Rydberg blockade on a trivalent cage of 4 triangles and 8 hexagons, at detuning Δ = 0

Among 20 atoms, the blockaded pairs are the path 1–2–…–20, 1–3, 1–10, 2–7, 4–12, 5–19, 6–16, 8–14, 9–11, 13–20, 15–17, 18–20. No such pair may be doubly excited. In units of half the Rabi frequency, H = −Σ σˣᵢ − Δk on the allowed configurations, where k counts excited atoms and Δ = 0. Bound the lowest energy E₀.

Bounds, including those on Hψ/ψ, ⟨k⟩ and the cliques' levels, are rounded outwards (lower ones down, upper ones up). Widths come from the printed bounds.

Keeping the blockade only inside the cliques {1,2,3}, {4,5}, {6,7}, {8,14}, {9,10,11}, {12,13}, {15,16,17}, {18,19,20} enlarges the space, which can only lower the energy. Each clique is then a superatom whose drive grows as √size, with lowest level −√3 > −1.733 and −√2 > −1.415, so E₀ ≥ −4×1.733 − 4×1.415 = −12.592.

Off-diagonal elements are ≤ 0, so E₀ ≥ min Hψ/ψ for any ψ > 0 (Barta). The N(k) configurations with k excitations leave at most F(k) atoms free to be excited. Take ψ = 0.63ᵏ. Then Hψ/ψ (last column) is lowest for an excited set that leaves the most free:
k | N | such a set | its free atoms | F | −k/0.63 − 0.63F ≥
0 | 1 | {} | {1…20} | 20 | −12.6
1 | 20 | {1} | {4…9,11…20} | 16 | −11.67
2 | 160 | {1,4} | {6,7,8,9,11,13…20} | 13 | −11.37
3 | 656 | {1,4,11} | {6,7,8,13…20} | 11 | −11.7
4 | 1466 | {1,4,6,11} | {8,13,14,15,17,18,19,20} | 8 | −11.39
5 | 1752 | {1,4,6,8,11} | {13,15,17,18,19,20} | 6 | −11.72
6 | 1024 | {1,4,6,8,11,13} | {15,17,18,19} | 4 | −12.05
7 | 248 | {1,4,6,8,11,13,15} | {18,19} | 2 | −12.38
8 | 18 | {1,4,6,8,11,13,15,18} | {} | 0 | −12.7
So this ψ gives E₀ ≥ −12.70. From above, ψ = 0.55ᵏ weights the rows by N×0.3025ᵏ ≈ 1, 6.05, 14.6, 18.2, 12.3, 4.44, 0.785, 0.0575, 0.00126. The unrounded weights give ⟨k⟩ ≥ 2.895, so E₀ ≤ −(2/0.55)⟨k⟩ ≤ −10.52.

Now let ψ be any function of k. Barta gives E₀ ≥ −11.62 if every ratio r(k) = ψ(k+1)/ψ(k) has F(k)r(k) ≤ 11.62 − k/r(k−1). Rounding each down:
  r(0) = 11.62/20 → 0.581
  r(1) = (11.62 − 1/0.581)/16 → 0.6186
  r(2) = (11.62 − 2/0.6186)/13 → 0.6451
  r(3) = (11.62 − 3/0.6451)/11 → 0.6335
  r(4) = (11.62 − 4/0.6335)/8 → 0.6632
  r(5) = (11.62 − 5/0.6632)/6 → 0.6801
  r(6) = (11.62 − 6/0.6801)/4 → 0.6994
  r(7) = (11.62 − 7/0.6994)/2 → 0.8057
and finally 11.62 − 8/0.8057 ≈ 1.7 ≥ 0. This is a tridiagonal eigenproblem with squared off-diagonals (k+1)F(k) = 20, 32, 39, 44, 40, 36, 28, 16. Rayleigh's upper bound replaces F(k) by its mean (k+1)N(k+1)/N(k), giving 20, 2²×160/20 ≈ 32.0, 3²×656/160 ≈ 36.9, 4²×1466/656 ≈ 35.8, 5²×1752/1466 ≈ 29.9, 6²×1024/1752 ≈ 21.0, 7²×248/1024 ≈ 11.9, 8²×18/248 ≈ 4.65.

Barta's and Rayleigh's bounds, each optimized separately, with parameters counted after symmetry and widths relative to the 10.6048 that driving provably gains:
  ψ(k), from the two tridiagonal eigenvalues (8 parameters): [−11.6140, −10.5432], 10%
  a factor per excited atom (3 parameters): [−12.5851, −10.5388], 19%
  × a function of k (10 parameters): [−11.6140, −10.5488], 10%
  × a factor per free atom (13 parameters): [−10.8895, −10.5992], 2.7%
  × second-neighbour pair factors (17 parameters): [−10.8088, −10.6002], 2.0%
  eigenvector (all 5345 configurations): [−10.6049, −10.6048]

Elsewhere ψ(k) gives [−4.20, −4.15] at Δ = −4, [−21.88, −19.17] at Δ = 2 and [−160.80, −160.23] at Δ = 20. For large Δ the ends approach −8Δ − 16/Δ and −8Δ − 4.65/Δ.